25 free fermions in a polyomino of 13 squares

· · A · ·
· · B C ·
D E F G H
I J K · ·
L M · · ·

A to M are unit squares. Spinless fermions fill the lowest 25 levels λₙ of the continuum −∇² in their union, which has hard walls. Bound each level and the total energy. Which level is sin πx sin πy?

Bounds are rounded outwards (lower ones down, upper ones up). Gaps and percentages come from the printed bounds.

With area 13, the Li–Yau bound on the sum is 2π×25²/13 ≥ 302.0. Cutting the region into rectangles, and freeing each side that isn't entirely wall, lowers every level. A rectangle's levels are π² times the sum of (half-waves/length)² along x and y:

piece | size | hard on | levels/π²
AB | 1×2 | left, top | (1/2)² + (1/4)² = 5/16; (1/2)² + (3/4)² = 13/16; (1/2)² + (5/4)² = 29/16; (3/2)² + (1/4)² = 37/16; too high: (3/2)² + (3/4)² = 45/16
C | 1×1 | right, top | (1/2)² + (1/2)² = 1/2; (1/2)² + (3/2)² = 5/2; (3/2)² + (1/2)² = 5/2; too high: (3/2)² + (3/2)² = 9/2
DEIJLM | 2×3 | left, bottom, top | (1/4)² + (1/3)² = 25/144; (1/4)² + (2/3)² = 73/144; (3/4)² + (1/3)² = 97/144; (3/4)² + (2/3)² = 145/144; (1/4)² + 1 = 17/16; (3/4)² + 1 = 25/16; (5/4)² + (1/3)² = 241/144; (1/4)² + (4/3)² = 265/144; (5/4)² + (2/3)² = 289/144; (3/4)² + (4/3)² = 337/144; too high: (5/4)² + 1 = 41/16
FK | 1×2 | bottom | 0 + (1/4)² = 1/16; 0 + (3/4)² = 9/16; 1 + (1/4)² = 17/16; 0 + (5/4)² = 25/16; 1 + (3/4)² = 25/16; too high: 1 + (5/4)² = 41/16
GH | 2×1 | right, bottom | (1/4)² + (1/2)² = 5/16; (3/4)² + (1/2)² = 13/16; (5/4)² + (1/2)² = 29/16; (1/4)² + (3/2)² = 37/16; too high: (3/4)² + (3/2)² = 45/16

Hard partitions raise every level:

piece | size | levels/π²
A, H, K | 1×1 | 1 + 1 = 2; too high: 1 + 2² = 5
BCFG | 2×2 | (1/2)² + (1/2)² = 1/2; (1/2)² + 1 = 5/4; 1 + (1/2)² = 5/4; 1 + 1 = 2; (1/2)² + (3/2)² = 5/2; (3/2)² + (1/2)² = 5/2; 1 + (3/2)² = 13/4; (3/2)² + 1 = 13/4; too high: (1/2)² + 2² = 17/4
DEIJLM | 2×3 | (1/2)² + (1/3)² = 13/36; (1/2)² + (2/3)² = 25/36; 1 + (1/3)² = 10/9; (1/2)² + 1 = 5/4; 1 + (2/3)² = 13/9; 1 + 1 = 2; (1/2)² + (4/3)² = 73/36; (3/2)² + (1/3)² = 85/36; (3/2)² + (2/3)² = 97/36; 1 + (4/3)² = 25/9; (1/2)² + (5/3)² = 109/36; (3/2)² + 1 = 13/4; 1 + (5/3)² = 34/9; (3/2)² + (4/3)² = 145/36; too high: 2² + (1/3)² = 37/9

Crouzeix–Raviart levels μₙ on triangles of diameter at most h give 1/λₙ ≤ 1/μₙ + (0.1893h)² (Liu). This proves λ₂₇ ≥ 34.6, which lets the Lehmann–Goerisch method turn 26 piecewise polynomial Ritz functions into lower bounds. Level by level, there are four lower bounds and two upper ones:

n | ≥ cut | ≥ enclosing 5×5 box | ≥ Liu | ≥ Lehmann | ≤ Ritz | ≤ partitioned
1 | 0.61 | 0.78 | 2.57 | 2.59171 | 2.59172 | 3.57
2 | 1.71 | 1.97 | 3.95 | 3.97760 | 3.97762 | 4.94
3 | 3.08 | 1.97 | 5.80 | 5.82636 | 5.82637 | 6.86
4 | 3.08 | 3.15 | 7.11 | 7.14379 | 7.14381 | 10.97
5 | 4.93 | 3.94 | 9.31 | 9.39836 | 9.39840 | 12.34
6 | 5.00 | 3.94 | 9.68 | 9.76132 | 9.76136 | 12.34
7 | 5.55 | 5.13 | 11.46 | 11.53519 | 11.53521 | 12.34
8 | 6.64 | 5.13 | 12.61 | 12.70336 | 12.70339 | 14.26
9 | 8.01 | 6.71 | 13.08 | 13.16474 | 13.16476 | 19.74
10 | 8.01 | 6.71 | 13.37 | 13.45274 | 13.45275 | 19.74
11 | 9.93 | 7.10 | 15.65 | 15.76630 | 15.76633 | 19.74
12 | 10.48 | 7.89 | 16.55 | 16.66689 | 16.66691 | 19.74
13 | 10.48 | 7.89 | 18.88 | 19.09271 | 19.09278 | 19.74
14 | 15.42 | 9.86 | 19.45 | 19.62873 | 19.62877 | 20.02
15 | 15.42 | 9.86 | 19.60 | 19.73920 | 19.73921 | 23.31
16 | 15.42 | 10.26 | 21.13 | 21.32634 | 21.32639 | 24.68
17 | 16.51 | 10.26 | 21.95 | 22.23366 | 22.23379 | 24.68
18 | 17.88 | 11.44 | 23.65 | 23.94591 | 23.94604 | 26.60
19 | 17.88 | 11.44 | 25.36 | 25.63958 | 25.63984 | 27.42
20 | 18.16 | 12.63 | 27.04 | 27.34968 | 27.35002 | 29.89
21 | 19.80 | 13.42 | 27.25 | 27.56718 | 27.56755 | 32.08
22 | 22.82 | 13.42 | 28.47 | 28.81932 | 28.82001 | 32.08
23 | 22.82 | 14.60 | 28.85 | 29.22842 | 29.22912 | 32.08
24 | 23.09 | 14.60 | 29.50 | 29.91117 | 29.91185 | 37.29
25 | 24.67 | 15.79 | 30.63 | 31.05703 | 31.05845 | 39.76

Below, bracketing sums the cut and partitioned columns, and the finer Liu row and the last row sum theirs. The other rows are separate runs. Rows with a polynomial degree use Lehmann–Goerisch and Ritz, on meshes that are plain or graded towards the re-entrant corners. Liu's totals are compared with the last upper bound.

method | size | total ≥ | total ≤ | gap/upper | time
bracketing | 5 and 5 pieces | 307 | 527 | 42% | –
Liu, h = 0.35 | 584 edges | 388.9 | – | 13% | 0.1 s
Liu, h = 0.088 | 9824 edges | 442.9 | – | 1.0% | 2.4 s
degree 2 | 169 functions | no bound, as Ritz value 26 is 36.58 | 469.8 | – | 20 ms
degree 3 | 409 functions | 438 | 450 | 2.7% | 70 ms
degree 3, graded | 919 functions | 442.6 | 448.3 | 1.3% | 0.1 s
degree 5, graded | 4101 functions | 447.5272 | 447.5325 | 0.0012% | 0.6 s

The function sin πx sin πy vanishes on every grid line, so 2π² = 19.739… is an exact level. Only the enclosure of λ₁₅ contains it, so it is that level, and simple. It has 13 nodal domains, where Courant's theorem allows 15.